Five protons in the 0g9/2 shell with a schematic force: bounds on the lowest I = 13/2 level

Five protons occupy one j = 9/2 orbit, a finite basis of 10 states. In MeV,
H = 3 n₀ − n₂ − 2 n₆ + 2 n₈,
where n_J counts the pairs of angular momentum J = 0, 2, …, 8. Bound E, the lowest of the two levels with total spin I = 13/2.

Bounds are rounded outwards (lower ones down, upper ones up). Gaps and percentages come from the printed numbers.

⟨H⟩ depends only on the mean n_J ≥ 0, so minimizing it under any conditions that every state obeys bounds E from below. There are 5·4/2 = 10 pairs, so E ≥ 10·(−2) = −20. Written as a sum over pairs, I² fixes X = 6 n₂ + 20 n₄ + 42 n₆ + 72 n₈ at I(I + 1) + 5·3·j(j + 1) = 195/4 + 1485/4 = 420. These sum rules still give −20.00, at n₆ = 10.

The square of the rank-k multipole operator (k = 2, …, 9) can't be negative. Recoupled into pairs, it is G_k = 5 + 2 Σ R_k(J) n_J ≥ 0, with R_k(J) = −10{9/2 9/2 J; 9/2 9/2 k} (a 6j symbol). With v particles unpaired (the seniority), the quasi-spin Casimir gives n₀ = (5 − v)(7 − v)/20. The levels divide into 1 with v = 3 and 1 with v = 5, so n₀ ≤ 2/5.

Of these 9 inequalities the minimum violates three. Each step imposes the violated one that raises the bound most. Bounds come from the unrounded minima.
1. G₂ = 5 + (66 n₀ + 43 n₂ + n₄ − 32 n₆ − 12 n₈)/33 is −4.70 there. Imposing G₂ ≥ 0 gives E ≥ −10.92, at n₂ = 155/99, n₆ = 59/9 and n₈ = 62/33. In its place, G₆ (which was −3.5) would give −11.81 and G₇ (which was −0.76) would give −17.99.
2. G₆ = 5 + (858 n₀ − 416 n₂ + 328 n₄ − 365 n₆ − 75 n₈)/429 is −80/33 there. Imposing G₆ ≥ 0 gives E ≥ −8.25, at n₀ ≈ 0.831, n₂ ≈ 0.508, n₆ ≈ 6.89 and n₈ ≈ 1.77.
3. Imposing n₀ ≤ 2/5 gives E ≥ −8.12, at n₀ = 2/5, n₂ = 63/88, n₄ ≈ 0.708, n₆ = 549/88 and n₈ ≈ 1.94. In its place, G₇ (which was −0.21) would give −8.22.
Now all 9 hold. The linear program's multipliers give a certificate, in which no term after the first is negative in this sector. Using Σ n_J = 10,
H = −4221/520 + (1033/624) G₂ + (289/240) G₆ + (61/208) (2/5 − n₀) + (227/3120) (X − 420) ≥ −4221/520.
Leaving out one group at a time, the linear program falls to −17.99 without the even-rank G_k and to −8.22 without seniority, and can spare the odd-rank G_k.

Trial states in this sector bound E from above. The one of seniority 3, with n_J ≈ 0.40, 1.52, 2.24, 1.83, 4.02, gives E ≤ 4.07. One of greatest G₂, with n_J ≈ 0.40, 1.52, 2.24, 1.83, 4.02, gives E ≤ 4.07. The best I = 13/2 vector in 9 determinants (6 ms), with n_J ≈ 0, 0.73, 2.75, 3.64, 2.89, gives E ≤ −2.22. The best vector's excess of 5.90 MeV over −8.12 comes from the certificate's terms (multiplier times value in the unrounded state), led by (289/240)·2.80 for G₆ (57%) and (1033/624)·1.45 for G₂ (41%).

For O of the form a†a†a† (T1) or a†a†a (T2), the three-body terms of O†O + OO† ≥ 0 cancel, which leaves 22 matrix conditions on the n_J, of size ≤ 5. Step 3 violates nine, above all T2 at rank 5/2. That one implies 233 n₀ + 40 n₂ + 226 n₄ − 75 n₆ − 13 n₈ ≥ 0, where step 3 has −211, and this cut alone gives −7.12. With all 22, a minimum (uncertified) has n_J ≈ 0.23, 0.91, 1.46, 4.90, 2.49.
conditions | E ≥ | gap | time
sum rules | −20.00 | 501% | <1 ms
linear program | −8.12 | 166% | 1 ms
+ T1 | −5.33 | 88% | 20 ms
+ T2 | −5.03 | 79% | 40 ms
Gaps to the upper bound are shares of the 3.55 MeV of binding below 1.33, the mean energy of all states. So −5.03 ≤ E ≤ −2.22 MeV, with the lower bound from the T2 row, whose own certificate isn't printed.

Nearby spins have these numbers of levels, two lower bounds and upper bound.
I | levels | linear program | + T1, T2 | E ≤
5/2 | 2 | −11.03 | −7.45 | −0.10
7/2 | 2 | −10.52 | −7.11 | −3.94
9/2 | 3 | −9.94 | −6.57 | −5.81
11/2 | 2 | −9.07 | −5.91 | −2.15
13/2 | 2 | −8.12 | −5.03 | −2.22
15/2 | 2 | −7.03 | −3.92 | 0.26
17/2 | 2 | −5.79 | −2.65 | −0.14
19/2 | 1 | −4.29 | 0.58 | 1.06
A further trial vector, of unrestricted spin, puts the ground state at or below −6.98. Run on all 12 possible spins, listed or not, the linear program leaves I ≤ 15/2 for it, the least bound among the rest being −5.79 at I = 17/2. Adding T1 and T2 leaves I = 3/2, 5/2 or 7/2, the least bound among the rest being −6.57 at I = 9/2.